Two bosons and an impurity in a one-dimensional trap

Two identical bosons A of mass 2 and an atom B of mass 3 move on a continuous line, each in a harmonic trap with ħ = ω = 1. Pairs repel by gδ(x − x′), with g(AA) = 5 and g(AB) = 1. E is the lowest level of odd parity of the internal motion, without the centre of mass's ½.

Bounds are rounded outwards (lower ones down, upper ones up). Gaps come from the printed numbers.

In mass-scaled coordinates this is a plane oscillator, where a pair of reduced mass μ makes a δ line of strength γ = g√μ: 5√1 = 5.0000 for AA and 1√(6/5) = 1.0954 for AB. Each ordering fills a wedge of angle φ, with cos²φ = 1 × (6/5)/2² = 3/10 (56.79°) for AAB and cos²φ = (6/5) × (6/5)/3² = 4/25 (66.42°) for ABA. Free levels are 2, 4, 4, 6, 6, 6, 8, 8, …, and hard cores on all three pairs give 1 + 180°/56.79° in AAB, so 2 ≤ E ≤ 4.170.

In the free state with (1, 0) quanta along and across AA, √π V = 5.0000 + 2 × 1.0954 × 3/10 ≈ 5.657, so first order estimates 2 + 5.657/√π = 5.192, beyond even the hard-core value.

Weinstein weakens each line by letting it act on only n Hermite modes. With G their free resolvent, each negative eigenvalue of 1/γ + G(ε) is a level lifted above ε. Take ε = 3.17 and the mode x exp(−x²/2), which leaves 1.67 for the motion across. On one line G = Γ(−0.585)/2Γ(−0.085) = 0.14685. Between lines whose directions differ by θ, √π G = Σⱼ C(2j, j) 4⁻ʲ cos²ʲ⁻¹θ (cos²θ − 2j sin²θ)/(2j + 2 − ε):
AA and AB, θ = 56.79°: √(3/10) × [−1/1.17 − (11/20)/0.83 − (9/32)/2.83 − (351/3200)/4.83 − 0.0391/6.83 + …], so the whole series gives G = −0.50903
AB and the other AB, θ = 180° − 66.42°: −√(4/25) × [−1/1.17 − (19/25)/0.83 − (24/125)/2.83 − (122/3125)/4.83 − 0.00735/6.83 + …], so G = 0.41695.
On AA and the normalized sum of the AB modes (whose coupling to AA gains √2), 1/γ + G = [[0.20000 + 0.14685, −0.71988], [−0.71988, 0.91287 + 0.14685 + 0.41695]], with eigenvalues −0.0033 and 1.83. Of one free level under 3.17, none can stay, so E ≥ 3.17. At 3.22, [[0.391, −0.724], [−0.724, 1.526]] lifts zero of one, too few.

Rayleigh–Ritz with polynomials in each wedge's polar coordinates gives upper bounds. Gaps are relative to the shift from 2, about 1.25.
n | trial functions | lower | upper | gap | time
1 | 4 | 3.17 | 3.66 | 39% | 80 ms
2 | 12 | 3.242 | 3.254 | 0.96% | 90 ms
4 | 40 | 3.24647 | 3.24695 | 0.038% | 0.10 s
8 | 84 | 3.246880 | 3.246942 | 0.0050% | 0.14 s
16 | 180 | 3.2469321 | 3.2469413 | 0.00074% | 0.27 s
32 | 288 | 3.2469397 | 3.2469413 | 0.00013% | 0.55 s
So 3.2469397 ≤ E ≤ 3.2469413. Eight modes give 2.235 without AA (whose trial ⟨V⟩ is 0.245) and 2.796 without AB (whose trial ⟨V⟩ is 0.280).

The same methods enclose the other low levels of this symmetry.
level | free | bounds (lower at n = 8) | all cores hard
second | 4 | [5.13722, 5.13738] | 3 + 180°/56.79° ≈ 6.170 in AAB
third | 4 | [5.207414, 5.207505] | 1 + 360°/66.42° ≈ 6.420 in ABA
fourth | 6 | [6.707023, 6.707025] | 1 + 360°/56.79° ≈ 7.339 in AAB
fifth | 6 | [7.07644, 7.07689] | 5 + 180°/56.79° ≈ 8.170 in AAB
sixth | 6 | [7.15990, 7.16009] | 3 + 360°/66.42° ≈ 8.420 in ABA

Scaling all couplings:
g(AA), g(AB) | lower at n = 16 | upper
0.5, 0.1 | 2.2755817 | 2.2755819
2.5, 0.5 | 2.8865695 | 2.8865739
10, 2 | 3.590510 | 3.590523
50, 10 | 4.0361792 | 4.0361873